Where the heavier nuclei go in He₃H₂⁷⁺ as a piece of the body-centred cubic lattice

Sites 1–5 are fixed at (0,0,0), (0,0,2), (1,1,1), (2,2,0) and (2,2,2), in units of 1.4/√3. Arrangement I has He on 1, 2 and 3; II has He on 1, 2 and 4; III has He on 1, 3 and 4; IV has He on 1, 3 and 5. The other sites hold protons. An electron in ℝ³ has H = −½Δ − Σ Zᵢ/rᵢ in atomic units, Zᵢ being the 5 charges and rᵢ its distances to them. How do I, II, III and IV rank by the ground energy E, and by E + U with the nuclear repulsion U?

Bounds are rounded outwards (lower ones down, upper ones up). Differences and the percentage come from the printed bounds.

First, each one's point group, its repulsion, and the upper bound from an atomic orbital exp(−Zᵢrᵢ) on the best site:
I (C₂v): U = 12/1.4 + 5/√(7.84/3) + 4/√(15.68/3) + 4/2.8 is in [14.8425, 14.8426]. Site 3 feels the potential 6/1.4 ≈ 4.29, and gives E ≤ −6.22.
II (Cs): U = 7/1.4 + 6/√(7.84/3) + 6/√(15.68/3) + 6/2.8 is in [13.4788, 13.4789]. Site 1 feels the potential 1/1.4 + 2/1.62 + 2/2.29 + 1/2.8 ≈ 3.18, and gives E ≤ −5.16.
III (C₂v): U = 12/1.4 + 4/√(7.84/3) + 5/√(15.68/3) + 4/2.8 is in [14.6614, 14.6615]. Site 3 is as in I.
IV (C₂h): U = 12/1.4 + 4/√(7.84/3) + 4/√(15.68/3) + 5/2.8 is in [14.5811, 14.5812]. Site 3 is as in I.

By Lieb's monotonicity theorem, E can't fall if none of the 10 distances shrinks. No matching of equal nuclei does that for any two of I, II, III and IV.

Write E = −k²/2. Relative to −½Δ + k²/2, each k/rᵢ has the eigenvalue 1/n on the nth shell of Sturmians (hydrogen orbitals with exponent k) about its site. Raising these to 1/(N+1) past shell N can only strengthen the attraction, and dropping them only weaken it, so finite matrices enclose E (Birman–Schwinger). The table has these enclosures, and how many of the 6 pairs they order.
N | I | II | III | IV | by E | by E+U | time
2 | [−8.28, −4.27] | [−8.10, −3.67] | [−8.25, −4.12] | [−8.24, −4.07] | 0 | 0 | 40 ms
4 | [−6.69, −6.05] | [−6.02, −5.24] | [−6.59, −5.96] | [−6.56, −5.91] | 1 | 0 | 40 ms
6 | [−6.55, −6.39] | [−5.80, −5.60] | [−6.46, −6.30] | [−6.43, −6.27] | 3 | 3 | 0.1 s
8 | [−6.513, −6.445] | [−5.746, −5.662] | [−6.422, −6.354] | [−6.390, −6.321] | 5 | 5 | 0.3 s
11 | [−6.498, −6.468] | [−5.727, −5.690] | [−6.407, −6.377] | [−6.374, −6.344] | 6 | 6 | 1.6 s

With the best bounds above, the differences in E are III − I in [0.061, 0.121], IV − III in [0.003, 0.063] and II − IV in [0.617, 0.684]. So I < III < IV < II. The widest enclosure is 5.0% of the least difference between I and II, 0.741. The differences in E + U are IV − II in [0.418, 0.486], III − IV in [0.017, 0.078] and I − III in [0.060, 0.121]. So II < IV < III < I.